Choosing N-representability conditions beyond P, Q and G: 8 electrons in 7 orbitals of 2-azabutadiene with its C1–H6 bond stretched to 1.50 Å

2-azabutadiene (C₃H₅N, SMILES C=CN=C, with its heavy atoms numbered from the left), with its C1–H6 bond stretched from 1.08 to 1.50 Å. Bond lengths in Å: C1–C2 1.33; C1–H5 1.08. We keep 8 electrons in 7 localized RHF/cc-pVDZ orbitals, and freeze the other 22. Filled in the mean field: 1 = σ(C1–H5), 2 = sp(N), 3 = π(C1–C2), 4 = σ(C1–H6). Empty: 5 = σ*(C1–H6), 6 = π*(C1–C2), 7 = σ*(C1–H5).

H = Σ h_pq E_pq + ½ Σ (pq|rs)(E_pq E_rs − δ_qr E_ps), where E_pq = a_p†a_q + b_p†b_q, and a and b annihilate up and down electrons. Our bounds are for this finite model, defined by these rounded integrals, with h_pq = h_qp, (pq|rs) = (qp|rs) = (rs|pq) and all others zero. Repulsion integrals under 10 were replaced by their mean field. All energies are in millihartree.
h11 = −3192, h22 = −2449, h33 = −2727, h44 = −2823, h55 = −2434, h66 = −2471, h77 = −2272, h12 = −6, h13 = 3, h14 = −107, h15 = −38, h17 = −339, h23 = 4, h24 = 3, h26 = −57, h27 = 11, h34 = −1, h36 = −248, h45 = −401, h47 = −26, h56 = −2, h57 = −22, h67 = −9
(11|11) = 707, (11|22) = 167, (11|33) = 378, (11|44) = 363, (11|55) = 391, (11|66) = 386, (11|77) = 646, (22|22) = 724, (22|33) = 248, (22|44) = 185, (22|55) = 184, (22|66) = 285, (22|77) = 170, (33|33) = 451, (33|44) = 335, (33|55) = 352, (33|66) = 457, (33|77) = 373, (44|44) = 566, (44|55) = 551, (44|66) = 340, (44|77) = 364, (55|55) = 579, (55|66) = 360, (55|77) = 393, (66|66) = 494, (66|77) = 381, (77|77) = 646
(13|13) = 20, (14|14) = 15, (15|15) = 22, (16|16) = 25, (17|17) = 152, (26|26) = 19, (34|34) = 14, (35|35) = 11, (36|36) = 130, (37|37) = 13, (45|45) = 159, (46|46) = 16, (47|47) = 17, (56|56) = 15, (57|57) = 21, (67|67) = 17
(11|15) = −11, (11|17) = 13, (11|23) = 16, (11|26) = 28, (11|36) = 109, (11|45) = 111, (11|47) = 32, (22|17) = 20, (22|26) = −75, (22|27) = −11, (22|36) = −52, (22|45) = 16, (22|47) = −10, (33|17) = 74, (33|26) = 27, (33|45) = 87, (33|57) = −22, (44|14) = 26, (44|15) = 30, (44|17) = 75, (44|23) = 11, (44|26) = 20, (44|36) = 84, (55|14) = 21, (55|15) = 24, (55|17) = 91, (55|23) = 12, (55|26) = 22, (55|36) = 92, (66|17) = 82, (66|26) = 26, (66|36) = −16, (66|45) = 94, (66|57) = −18, (77|15) = −11, (77|23) = 15, (77|26) = 27, (77|36) = 104, (77|45) = 114, (77|47) = 26
(13|16) = 22, (13|37) = 13, (13|67) = 16, (14|15) = 17, (14|17) = 18, (14|36) = 11, (14|45) = 10, (14|57) = 11, (15|47) = 10, (15|57) = 16, (16|37) = 15, (16|46) = 11, (16|67) = 18, (17|36) = 36, (17|45) = 42, (17|47) = −12, (17|57) = −12, (23|36) = 18, (26|45) = 10, (34|35) = 11, (34|46) = 14, (34|56) = 12, (35|46) = 12, (35|56) = 12, (36|45) = 38, (37|67) = 14, (45|57) = −11, (46|56) = 14, (47|57) = 16

How cheaply can we bound the energy E of the lowest singlet to within 0.3? The variational 2-RDM (two-electron reduced density matrix) lower bound, or bootstrap, is a semidefinite program. Its unknowns are the one- and two-body moments (expectation values), and it minimizes ⟨H⟩ under conditions that the true state meets. The moments that it finds, the minimizer, need not be those of any state. They can be taken real, and averaged over spin rotations. We start with the sum rules ⟨N⟩ = 8, ⟨E_pq N⟩ = 8⟨E_pq⟩ and ⟨S²⟩ = 0, and with ⟨O†O⟩ ≥ 0 for every O that removes two electrons (the P condition), adds two (Q) or moves one (G). At each step we try further conditions, going on to larger ones, up to a limit, if none gains much. We shortlist them by their results, and from that list keep the cheapest that meets the target, or else the cheapest that gains at least two thirds as much as the best.

For orbital 1, say, α1 = a1†a1, β1 = b1†b1, α1′ = 1 − α1, n1 = E11, m1 = 2 − n1, S1 is its spin, and z1, s1 and d1 project on zero, single and double occupation. A configuration lists the number of electrons in each orbital. The upper bound comes from a trial state, here the lowest singlet eigenvector, at −13399.242. Its main configurations, with their weights rounded down, are 2222000 93.1%, 2202020 2.9%, 2220200 2.3%, 0222002 0.65%, 2211110 0.34%, 1212011 0.16%. Numbers are computed in floating point unless they are called proved. Proved bounds are rounded outwards. Unproved energies and gains can be off by 1 in their last digit, as we round them so that they add up. Working uses the printed numbers, an expectation value given without working uses the unrounded moments, and a 0 may be a small number rounded.

Step 1. P, Q and G give −13404.554, which leaves a gap of 5.312. We show a few of the moments, rounded, in units of 10⁻⁴. We mostly pick ones that differ a lot from the trial state's, or that a test below depends on.
moment | meaning | trial state | minimizer
m3m4 | holes in π(C1–C2) times holes in σ(C1–H6) | 72 | 213
m3n5 | holes in π(C1–C2) times electrons in σ*(C1–H6) | 74 | 223
m4n6 | holes in σ(C1–H6) times electrons in π*(C1–C2) | 79 | 221
n5n6 | electrons in σ*(C1–H6) times electrons in π*(C1–C2) | 75 | 231
E63² | a pair from π(C1–C2) to π*(C1–C2) | −3419 | −3588
E71² | a pair from σ(C1–H5) to σ*(C1–H5) | −1666 | −1827
E43E65 | electrons from π(C1–C2) to σ(C1–H6) and from σ*(C1–H6) to π*(C1–C2) | −394 | −516
Against the trial state, the minimizer changes the terms of H that move no electrons by +6.07. Among the others, it saves most on moving a pair from σ(C1–H5) to σ*(C1–H5) (−2.45), then a pair from π(C1–C2) to π*(C1–C2) (−2.19), then a pair from σ(C1–H6) to σ*(C1–H6) (−1.98).
With K = n5 + n6 + n7 electrons excited, ⟨K(K − 1)⟩/⟨K⟩ would be 1 for double excitations alone. It is 1.09 in the trial state and 1.49 in the minimizer, whose excitations come in larger bunches.

Erdahl's T1 condition is ⟨O†O + OO†⟩ ≥ 0 for any sum O of products of three annihilators. The three-body terms cancel. T2 is like T1, but for products of a creator followed by two annihilators. The negative eigenvalues of the whole T1 matrix, over spin orbitals, add up to −1216 in those units, with most weight on products of the orbitals 346 (10%), 356 (9%), 345 (8%) and 456 (8%). Those of T2 add up to −6040, led by 6†36 (4%), 5†45 (3%), 3†36 (3%) and 6†45 (3%).

To find the numbered tests, we scan thousands of simple inequalities at the minimizer, and pick a few that it breaks, favouring short ones with a large estimated gain. For contrast, we sometimes add one that it meets.

(1) This tests the amplitude for moving two electrons from π(C1–C2) and σ*(C1–H6) to σ(C1–H6) and π*(C1–C2) with the T2 operators u = E65a4 and v = E34a4, writing (u,v) for ⟨u†v + vu†⟩.
(u,u) = ⟨n5 − ½ m4n5 + ½ m4n6 − ½ n5n6 − 2 S5·S6⟩ = 581 − ½(1135) + ½(221) − ½(231) − 2(−2) = 12.5
(v,v) = ⟨½ m3 + z4 − ½ m3m4⟩ = ½(722) + 275 − ½(213) = 529.5
(u,v) = ⟨½ E43E65⟩ = ½(−516) = −258
For O = 2u + v, (O,O) = 4(12.5) + 529.5 + 4(−258) = −452.5, which is impossible. The trial state gives 86. Mixing in 452.5/538.5 ≈ 84% of the trial state would repair it, so alone it can close at most that much of the gap.

(2) This tests the amplitude for moving two electrons from π(C1–C2) and σ*(C1–H6) to σ(C1–H6) and π*(C1–C2) with the T1 operators u = a4a5b6, v = a4b5a6 and w = a3a5b5.
(u,u) = ⟨α4α5β6 + α4′α5′β6′⟩ = ⟨½ m4 − ¼ m4n5 − ¼ m4n6 + ¼ n5n6 + ⅓ S4·S5 − ⅓ S4·S6 − ⅓ S5·S6⟩ = ½(576) − ¼(1135) − ¼(221) + ¼(231) + ⅓(−12) − ⅓(1) − ⅓(−2) ≈ 3.1
(v,v) = ⟨α4β5α6 + α4′β5′α6′⟩ = ⟨½ m4 − ¼ m4n5 − ¼ m4n6 + ¼ n5n6 − ⅓ S4·S5 + ⅓ S4·S6 − ⅓ S5·S6⟩ = ½(576) − ¼(1135) − ¼(221) + ¼(231) − ⅓(−12) + ⅓(1) − ⅓(−2) = 11.75
(w,w) = ⟨α3α5β5 + α3′α5′β5′⟩ = ⟨½ m3 + d5 − ½ m3n5⟩ = ½(722) + 283 − ½(223) = 532.5
(u,v) = ⟨−a5†b6†b5a6⟩ = ⟨⅔ S5·S6⟩ = ⅔(−2) ≈ −1.3
(u,w) = ⟨a4†b6†b5a3⟩ = ⟨⅓ E43E65 + ⅙ E63E45⟩ = ⅓(−516) + ⅙(287) ≈ −124
(v,w) = ⟨−a4†a6†a5a3⟩ = ⟨−⅙ E43E65 + ⅙ E63E45⟩ = −⅙(−516) + ⅙(287) ≈ 134
For O = 2u − 2v + w, (O,O) = 4(3.1) + 4(11.75) + 532.5 − 8(−1.3) + 4(−124) − 4(134) ≈ −430, which is impossible. The trial state gives 75. So alone it can close at most 430/505 ≈ 85% of the gap.

Braces limit O to some orbitals. Three sets in braces give the orbitals for each of O's three factors. Doublet or quartet limits O to that spin. We can ask that a few orbitals have a positive reduced density matrix, with only the electron numbers and spins that the other orbitals can complete. Its higher moments are new unknowns, shared with any other condition on those orbitals.
A condition's cost is its number of Lagrange multipliers: one for an equation or inequality, and r(r + 1)/2 for each spin block with r rows, which makes 3724 for P, Q and G. Its least eigenvalue is that of its matrix at the current minimizer, in the moments' units, with a row for each distinct product of operators. Its gain is the rise in the bound when we add it and solve again. A density matrix has a row for each allowed state. Higher moments are chosen to make the least eigenvalue as large as possible, even where kept conditions share them.
To search for good orbitals for a type of condition, we estimate the gains of many choices, solve with up to three of the most promising, and list the best. Other candidates may just take the orbitals of a numbered test. In all we solve with 13 conditions, and list 8.
condition | cost | least eigenvalue | gain
(2) alone | 1 | – | 0.664
(1) alone | 1 | – | 0.591
T2 on {3,6}†{4}{4,5} | 24 | −51 | 0.930
T1 on {5}{3,4}{5,6} | 24 | −49 | 0.745
T1 on {1,4,5} | 37 | −13 | 0.226
quartet T2 on {5,6}†{3,5,6}{4,5,6} | 78 | −53 | 1.327
T2 on {4,5}†{3,6}{2,3,6} | 157 | −52 | 1.146
density matrices of {1,4,5}, {1,4,7} and {1,5,7} | 315 | −1.6 | 0.799
We keep T2 on {3,6}†{4}{4,5}, and the gap falls to 4.382.

Step 2.
moment | meaning | trial state | minimizer
d7 | σ*(C1–H5) doubly occupied | 73 | 96
m3n7 | holes in π(C1–C2) times electrons in σ*(C1–H5) | 31 | 101
m4n6 | holes in σ(C1–H6) times electrons in π*(C1–C2) | 79 | 155
n6n7 | electrons in π*(C1–C2) times electrons in σ*(C1–H5) | 30 | 117
E71² | a pair from σ(C1–H5) to σ*(C1–H5) | −1666 | −1818
⟨K(K − 1)⟩/⟨K⟩ is 1.35, against 1.09 in the trial state.

The negative eigenvalues of T1 add up to −1020, led by 346 (9%), 456 (9%), 137 (9%) and 147 (7%). Those of T2 add up to −4503, led by 6†36 (4%), 3†45 (4%), 5†36 (3%) and 6†17 (3%).

(3) The spin of σ(C1–H6) can couple to σ*(C1–H5) only while that holds one electron, and S4·S7 is −¾ in a singlet and ¼ in a triplet. So S4·S7 ≤ ¼ s7.
⟨¼ s7 − S4·S7⟩ = ¼(10) − 9 = −6.5, which is impossible. The trial state gives 4.9. So alone it can close at most 6.5/11.4 ≈ 57% of the gap.

(4) An odd number of electrons in σ(C1–H6), σ*(C1–H6) and π*(C1–C2) leaves a net spin. With Y = m4 − n5 − n6 + 1 and T = S4 + S5 + S6, Y + 2Tz is odd, so its square is at least 1, and averaging over rotations gives 3Y² + 4T² ≥ 3.
⟨Y²⟩ = ⟨1 + 3 m4 − n5 − n6 + 2 z4 + 2 d5 + 2 d6 − 2 m4n5 − 2 m4n6 + 2 n5n6⟩ = 10000 + 3(562) − 580 − 710 + 2(262) + 2(263) + 2(341) − 2(1082) − 2(155) + 2(138) = 9930
⟨T²⟩ = ⟨¾ s4 + ¾ s5 + ¾ s6 + 2 S4·S5 + 2 S4·S6 + 2 S5·S6⟩ = ¾(39) + ¾(53) + ¾(29) + 2(−18) + 2(7) + 2(−23) = 22.75
⟨3Y² + 4T² − 3⟩ = 3(9930) + 4(22.75) − 30000 = −119, which is impossible. The trial state gives 72. So alone it can close at most 119/191 ≈ 62% of the gap.

We solve with 12 conditions, and list 8.
condition | cost | least eigenvalue | gain
(3) alone | 1 | – | 0.029
(4) alone | 1 | – | 0.091
T2 on {3,6}†{1,7}{1,7} | 39 | −29 | 0.718
(3) for every choice of orbitals | 42 | – | 0.051
quartet T2 on {5,6}†{3,5,6}{4,5,6} | 78 | −30 | 0.426
T1 on {1,3,6,7} | 220 | −25 | 0.826
quartet T2 on {1,3,4,6}†{3,5,6}{4,5,6} | 300 | −32 | 0.735
density matrices of {1,4,5}, {1,4,7} and {1,5,6} | 315 | −1.6 | 0.672
We keep T2 on {3,6}†{1,7}{1,7}, and the gap falls to 3.664.

Step 3.
moment | meaning | trial state | minimizer
m1n7 | holes in σ(C1–H5) times electrons in σ*(C1–H5) | 316 | 356
m3m4 | holes in π(C1–C2) times holes in σ(C1–H6) | 72 | 144
m3n5 | holes in π(C1–C2) times electrons in σ*(C1–H6) | 74 | 154
n5n6 | electrons in σ*(C1–H6) times electrons in π*(C1–C2) | 75 | 159
E71² | a pair from σ(C1–H5) to σ*(C1–H5) | −1666 | −1742
⟨K(K − 1)⟩/⟨K⟩ is 1.35, against 1.09 in the trial state.

The negative eigenvalues of T1 add up to −924, led by 147 (8%), 356 (8%), 456 (7%) and 457 (7%). Those of T2 add up to −4347, led by 3†45 (4%), 4†36 (4%), 3†17 (4%) and 6†45 (3%).

(5) This tests the amplitude for moving two electrons from π(C1–C2) and σ*(C1–H6) to σ(C1–H6) and π*(C1–C2) with the T2 operators u = E34a5, v = E65a5, w = E43a5 and x = E56a5.
(u,u) = ⟨m4 − ½ m3m4 + ½ m3n5 − ½ m4n5 − 2 S3·S4⟩ = 57
(v,v) = ⟨½ n6 + d5 − ½ n5n6⟩ = 542
(w,w) = ⟨m3 − ½ m3m4 − ½ m3n5 + ½ m4n5 − 2 S3·S4⟩ = 1123
(x,x) = ⟨n5 − d5 − 2 S5·S6⟩ = 369
(u,v) = ⟨½ E43E65⟩ = −215
(u,w) = ⟨E43²⟩ = 122
(u,x) = ⟨E34E65⟩ = 14
(v,w) = ⟨½ E34E65⟩ = 7
(v,x) = ⟨½ E65²⟩ = 66
(w,x) = ⟨E43E65⟩ = −429
For O = 5u + 2v − w − x, (O,O) = 25(57) + 4(542) + 1123 + 369 + 20(−215) − 10(122) − 10(14) − 4(7) − 4(66) + 2(−429) = −1725, which is impossible. The trial state gives 666.

(6) This tests the amplitude for moving a pair from σ(C1–H5) to π(C1–C2) with the T1 operators u = a1b1a7, v = a3b3a7 and w = a4b4a7.
(u,u) = ⟨α1β1α7 + α1′β1′α7′⟩ = ⟨½ n7 + z1 − ½ m1n7⟩ = ½(189) + 87 − ½(356) = 3.5
(v,v) = ⟨α3β3α7 + α3′β3′α7′⟩ = ⟨½ n7 + z3 − ½ m3n7⟩ = ½(189) + 325 − ½(71) = 384
(w,w) = ⟨α4β4α7 + α4′β4′α7′⟩ = ⟨½ n7 + z4 − ½ m4n7⟩ = ½(189) + 262 − ½(85) = 314
(u,v) = ⟨a3†b3†b1a1⟩ = ⟨½ E31²⟩ = ½(121) = 60.5
(u,w) = ⟨a4†b4†b1a1⟩ = ⟨½ E41²⟩ = ½(103) = 51.5
(v,w) = ⟨a4†b4†b3a3⟩ = ⟨½ E43²⟩ = ½(122) = 61
For O = 9u − v − w, (O,O) = 81(3.5) + 384 + 314 − 18(60.5) − 18(51.5) + 2(61) = −912.5, which is impossible. The trial state gives 193. So alone it can close at most 912.5/1105.5 ≈ 83% of the gap.

Occupation probabilities are only the diagonal of a density matrix: each pattern of up and down electrons on the orbitals gets a nonnegative probability.
We solve with 22 conditions, and list 12.
condition | cost | least eigenvalue | gain
(6) alone | 1 | – | 0.201
(5) with any coefficients | 10 | −59 | 0.197
occupation probabilities of {1,6,7} | 36 | −0.09 | 0.005
T1 on {7}{1,3,4}{1,3,4} | 51 | −13 | 0.257
T2 on {2,3,6}†{5}{1,4,5} | 141 | −20 | 0.133
T1 on {1,3,6,7} | 220 | −12 | 0.192
T1 on {1,4,5,7} | 220 | −25 | 0.696
density matrices of {1,4,5}, {1,4,7} and {1,6,7} | 315 | −1.4 | 0.633
quartet T2 on {1,3,4,5,7}†{3,5,6}{4,5,6} | 465 | −31 | 0.506
T1 on {1,4,5,6,7} | 875 | −29 | 1.292
density matrix of {1,4,5,7} | 902 | −0.73 | 1.450
T2 on {1,3,4,6}†{3,4}{4,5,6} | 1200 | −31 | 0.550
We keep T1 on {1,4,5,6,7}, and the gap falls to 2.372.

Step 4.
moment | meaning | trial state | minimizer
m1n6 | holes in σ(C1–H5) times electrons in π*(C1–C2) | 37 | 147
m3m4 | holes in π(C1–C2) times holes in σ(C1–H6) | 72 | 124
m3n7 | holes in π(C1–C2) times electrons in σ*(C1–H5) | 31 | 108
n6n7 | electrons in π*(C1–C2) times electrons in σ*(C1–H5) | 30 | 124
E63E54 | electrons from π(C1–C2) to π*(C1–C2) and from σ(C1–H6) to σ*(C1–H6) | −735 | −870
Against the trial state, the minimizer changes the terms of H that move no electrons by +3.76. Among the others, it saves most on moving two electrons from π(C1–C2) and σ(C1–H6) to σ*(C1–H6) and π*(C1–C2) (−1.01), then two electrons from σ(C1–H5) and σ(C1–H6) to π*(C1–C2) (−0.75), then two electrons from σ(C1–H5) and σ(C1–H6) to σ*(C1–H6) and σ*(C1–H5) (−0.71).
⟨K(K − 1)⟩/⟨K⟩ is 1.34, against 1.09 in the trial state.

The negative eigenvalues of T1 add up to −480, led by 346 (10%), 137 (10%), 356 (8%) and 456 (7%). Those of T2 add up to −2646, led by 3†36 (4%), 3†45 (4%), 6†36 (3%) and 3†35 (3%).

(7) This tests the amplitude for moving two electrons from π(C1–C2) and σ*(C1–H6) to σ(C1–H6) and π*(C1–C2) with the T2 operators u = E34a5, v = E65a5, w = E13a5 and x = E43a5.
(u,u) = ⟨m4 − ½ m3m4 + ½ m3n5 − ½ m4n5 − 2 S3·S4⟩ = 75
(v,v) = ⟨½ n6 + d5 − ½ n5n6⟩ = 539
(w,w) = ⟨m3 − ½ m1m3 + ½ m1n5 − ½ m3n5 − 2 S1·S3⟩ = 611
(x,x) = ⟨m3 − ½ m3m4 − ½ m3n5 + ½ m4n5 − 2 S3·S4⟩ = 1122
(u,v) = ⟨½ E43E65⟩ = −222
(u,w) = ⟨E13E43⟩ = 81
(u,x) = ⟨E43²⟩ = 80
(v,w) = ⟨½ E31E65⟩ = −8
(v,x) = ⟨½ E34E65⟩ = −8
(w,x) = ⟨−½ E41n5 + E43E31⟩ = −23
For O = 11u + 4v − w − x, (O,O) = 121(75) + 16(539) + 611 + 1122 + 88(−222) − 22(81) − 22(80) − 8(−8) − 8(−8) + 2(−23) = −3564, which is impossible. The trial state gives 1716.

(8) This tests the amplitude for moving two electrons from σ(C1–H5) and π*(C1–C2) to π(C1–C2) and σ*(C1–H5) with the T1 operators u = a1b3a7, v = b1a3a7 and w = a1b1a6.
(u,u) = ⟨α1β3α7 + α1′β3′α7′⟩ = ⟨½ n7 + ¼ m1m3 − ¼ m1n7 − ¼ m3n7 − ⅓ S1·S3 + ⅓ S1·S7 − ⅓ S3·S7⟩ = ½(180) + ¼(92) − ¼(330) − ¼(108) − ⅓(−5) + ⅓(−12) − ⅓(6) ≈ −0.8, which is already impossible
(v,v) = ⟨β1α3α7 + β1′α3′α7′⟩ = ⟨½ n7 + ¼ m1m3 − ¼ m1n7 − ¼ m3n7 − ⅓ S1·S3 − ⅓ S1·S7 + ⅓ S3·S7⟩ = ½(180) + ¼(92) − ¼(330) − ¼(108) − ⅓(−5) − ⅓(−12) + ⅓(6) ≈ 11.2
(w,w) = ⟨α1β1α6 + α1′β1′α6′⟩ = ⟨½ n6 + z1 − ½ m1n6⟩ = ½(713) + 84 − ½(147) = 367
(u,v) = ⟨−a1†b3†b1a3⟩ = ⟨⅔ S1·S3⟩ = ⅔(−5) ≈ −3.3
(u,w) = ⟨a7†b3†b1a6⟩ = ⟨⅓ E31E76 + ⅙ E71E36⟩ = ⅓(−254) + ⅙(177) ≈ −55
(v,w) = ⟨−a3†a7†a6a1⟩ = ⟨−⅙ E31E76 + ⅙ E71E36⟩ = −⅙(−254) + ⅙(177) ≈ 72
For O = 4u − 2v + w, (O,O) = 16(−0.8) + 4(11.2) + 367 − 16(−3.3) + 8(−55) − 4(72) ≈ −276, which is impossible. The trial state gives 93.

(9) Let T = S1 + S3 + S4, the spin of σ(C1–H5), π(C1–C2) and σ(C1–H6), and X = s4 − s1 − s3. If just 4 is singly occupied, X = 1 and a spin is left over, so T² ≥ ¾. Otherwise X ≤ 0. So T² ≥ ¾X.
⟨T² − ¾X⟩ = ⟨(3/2) s1 + (3/2) s3 + 2 S1·S3 + 2 S1·S4 + 2 S3·S4⟩ = (3/2)(28) + (3/2)(33) + 2(−5) + 2(−18) + 2(−17) = 11.5, so it holds. The trial state gives 40.

Three-positivity is ⟨O†O⟩ ≥ 0 for every O with terms of degree one and three, with the three-body moments as new unknowns.
We solve with 16 conditions, and list 9.
condition | cost | least eigenvalue | gain
T1 on {1,3,6,7} | 220 | −17 | 0.348
T2 on {1,3,4,6}†{5}{3,4,5} | 246 | −17 | 0.234
density matrices of {1,4,5}, {1,4,6} and {1,4,7} | 315 | −1.0 | 0.173
T1 on {1,3,5,6,7} | 875 | −19 | 0.516
density matrix of {1,3,6,7} | 902 | −0.64 | 0.669
density matrix of {1,4,5,7} | 902 | −0.26 | 0.456
three-positivity on {1,4,7} | 1094 | −3.2 | 0.082
T2 on {1,3,6,7}†{1,7}{3,6,7} | 1200 | −24 | 0.430
quartet T2 on {1,3,4,6,7} | 1275 | −17 | 0.629
The last addition has raised the gain of T1 on {1,3,6,7} from 0.192 to 0.348. We keep T1 on {1,3,5,6,7}, and the gap falls to 1.856.

Step 5.
moment | meaning | trial state | minimizer
m3m4 | holes in π(C1–C2) times holes in σ(C1–H6) | 72 | 124
m4n6 | holes in σ(C1–H6) times electrons in π*(C1–C2) | 79 | 152
n5n6 | electrons in σ*(C1–H6) times electrons in π*(C1–C2) | 75 | 138
S3·S4 | spin correlation of π(C1–C2) and σ(C1–H6) | −25 | −15
E63E54 | electrons from π(C1–C2) to π*(C1–C2) and from σ(C1–H6) to σ*(C1–H6) | −735 | −840
⟨K(K − 1)⟩/⟨K⟩ is 1.26, against 1.09 in the trial state.

The negative eigenvalues of T1 add up to −325, led by 346 (13%), 345 (10%), 356 (9%) and 456 (9%). Those of T2 add up to −1769, led by 3†45 (4%), 6†36 (4%), 4†45 (4%) and 3†36 (4%).

(10) This tests the amplitude for moving two electrons from π(C1–C2) and σ*(C1–H6) to σ(C1–H6) and π*(C1–C2) with the T2 operators u = E34a5, v = E65a5, w = E56a5 and x = n5a6.
(u,u) = ⟨m4 − ½ m3m4 + ½ m3n5 − ½ m4n5 − 2 S3·S4⟩ = 69
(v,v) = ⟨½ n6 + d5 − ½ n5n6⟩ = 540
(w,w) = ⟨n5 − d5 − 2 S5·S6⟩ = 359
(x,x) = ⟨n5 + 2 d5⟩ = 1088
(u,v) = ⟨½ E43E65⟩ = −218
(u,w) = ⟨E34E65⟩ = −39
(u,x) = ⟨−½ E34E65⟩ = 20
(v,w) = ⟨½ E65²⟩ = 37
(v,x) = ⟨−E65²⟩ = −74
(w,x) = ⟨−½ n5 − d5⟩ = −544
For O = 8u + 3v + 2w + x, (O,O) = 64(69) + 9(540) + 4(359) + 1088 + 48(−218) + 32(−39) + 16(20) + 12(37) + 6(−74) + 4(−544) = −1768, which is impossible. The trial state gives 693. So alone it can close at most 1768/2461 ≈ 72% of the gap.

We solve with 20 conditions, and list 11.
condition | cost | least eigenvalue | gain
(10) alone | 1 | – | 0.073
(10) with any coefficients | 10 | −23 | 0.087
T1 on {3,4,5,6} | 220 | −18 | 0.271
quartet T2 on {3,4,5,6} | 300 | −16 | 0.222
density matrices of {1,2,3}, {1,4,6}, {1,5,6} and {4,6,7} | 420 | −0.62 | 0.084
density matrix of {1,3,6,7} | 902 | −0.16 | 0.192
three-positivity on {1,5,6} | 1094 | −3.1 | 0.033
T2 on {1,3,4,5}†{3,6}{4,5,6} | 1200 | −25 | 0.325
T1 on {5,6,7}{1,3,4,5,7}{1,3,4,6,7} | 2143 | −23 | 0.675
quartet T2 on {1,3,4,5,6}†{1,4,5,6}{3,4,5,6,7} | 2485 | −21 | 0.703
T1 on {1,3,4,5,6,7} | 2695 | −23 | 0.755
We keep T1 on {5,6,7}{1,3,4,5,7}{1,3,4,6,7}, and the gap falls to 1.181.

Step 6.
moment | meaning | trial state | minimizer
m1m3 | holes in σ(C1–H5) times holes in π(C1–C2) | 30 | 53
m1n6 | holes in σ(C1–H5) times electrons in π*(C1–C2) | 37 | 74
n6n7 | electrons in π*(C1–C2) times electrons in σ*(C1–H5) | 30 | 66
E63E54 | electrons from π(C1–C2) to π*(C1–C2) and from σ(C1–H6) to σ*(C1–H6) | −735 | −827
E71E63 | electrons from σ(C1–H5) to σ*(C1–H5) and from π(C1–C2) to π*(C1–C2) | −523 | −592

The negative eigenvalues of T1 add up to −48, led by 366 (17%), 336 (12%), 356 (7%) and 177 (5%). Those of T2 add up to −656, led by 6†36 (5%), 3†36 (4%), 5†45 (3%) and 4†45 (3%).

We solve with 15 conditions, and list 8.
condition | cost | least eigenvalue | gain
T2 on {1,3,4}†{5,7}{1,3,4} | 837 | −3.6 | 0.078
density matrix of {1,3,4,7} | 902 | −0.07 | 0.107
T1 on {1,2,3,4,6,7} | 2695 | −4.0 | 0.089
T1 on {1,3,4,5,6,7} | 2695 | −1.9 | 0.080
quartet T2 on {1,2,3,4,5}†{1,4,5,6,7}{3,4,5,6,7} | 2850 | −3.0 | 0.192
all of T1 | 6958 | −4.5 | 0.254
T2 on {1,2,3,4,6,7}†{1,3,4}{5,6,7} | 7371 | −5.6 | 0.178
quartet T2 on {1,3,4,5,6,7}†{1,3,4,5,6,7}{2,3,4,5,6,7} | 8001 | −6.4 | 0.451
The last addition has cut the gain of T1 on {1,3,4,5,6,7} from 0.755 to 0.080. We keep quartet T2 on {1,3,4,5,6,7}†{1,3,4,5,6,7}{2,3,4,5,6,7}, and the gap falls to 0.730.

Step 7.
moment | meaning | trial state | minimizer
m1n6 | holes in σ(C1–H5) times electrons in π*(C1–C2) | 37 | 49
m3n5 | holes in π(C1–C2) times electrons in σ*(C1–H6) | 74 | 62
n6n7 | electrons in π*(C1–C2) times electrons in σ*(C1–H5) | 30 | 41
E63E54 | electrons from π(C1–C2) to π*(C1–C2) and from σ(C1–H6) to σ*(C1–H6) | −735 | −787
E71E54 | electrons from σ(C1–H5) to σ*(C1–H5) and from σ(C1–H6) to σ*(C1–H6) | −631 | −678
Against the trial state, the minimizer changes the terms of H that move no electrons by +1.34. Among the others, it saves most on moving two electrons from π(C1–C2) and σ(C1–H6) to σ*(C1–H6) and π*(C1–C2) (−0.42), then two electrons from σ(C1–H5) and σ(C1–H6) to σ*(C1–H6) and σ*(C1–H5) (−0.42), then two electrons from σ(C1–H5) and π(C1–C2) to π*(C1–C2) and σ*(C1–H5) (−0.33).

The negative eigenvalues of T1 add up to −17, led by 366 (20%), 336 (16%), 266 (9%) and 255 (7%). Those of T2 add up to −155, led by 6†36 (8%), 5†45 (7%), 3†36 (5%) and 4†45 (5%).

T2′ extends T2 by letting each of its two squares add its own single annihilators, on any of the same orbitals, to O.
We solve with 12 conditions, and list 8.
condition | cost | least eigenvalue | gain
three-positivity on {1,2,3} | 1094 | 0.02 | 0.000
T2 on {5,6,7}†{3,6,7}{1,4,6,7} | 2208 | −0.59 | 0.002
three-positivity on {1,4,5,7} | 5732 | −1.1 | 0.036
all of T1 | 6958 | −1.9 | 0.077
quartet T2 on {1,2,3,4,6,7}†{1,3,4,5,6,7}{2,3,4,5,6,7} | 8001 | −0.60 | 0.008
T2′ on {1,4,5,6,7} | 10455 | −1.3 | 0.057
quartet T2 | 10878 | −0.70 | 0.027
T2 on {1,3,4,5,6}†{3,4,5,6,7}{1,3,4,5,6,7} | 18250 | −2.9 | 0.050
We keep all of T1, and the gap falls to 0.653.

In one more step we solve with 5 conditions, but the one that we would keep narrows the gap by only 4%. We stop without it.

These seven additions cost 18915, and fall short of the target. Leaving out each addition in turn would lose 0.000, 0.000, 0.000, 0.000, 0.000, 0.274 and 0.077. For comparison, P, Q and G would leave 0.927 with all of T1 at a cost of 6958, or 0.092 with all of T2′ at a cost of 74781.

For the conditions that we kept, the Lagrange multipliers write H as a constant plus terms with nonnegative expectation values (a sum-of-squares certificate, too long to print). Rounding them and the trial state, checking in exact arithmetic and rounding the result outwards proves −13399.895 ≤ E ≤ −13399.241.
Evaluating the certificate in the trial state shows where the remaining gap is, rounded so as to add up: 0.012 in P, 0.066 in Q, 0.282 in G, 0.157 in quartet T2 on {1,3,4,5,6,7}†{1,3,4,5,6,7}{2,3,4,5,6,7} and 0.136 in all of T1. The other conditions have under 0.001 each.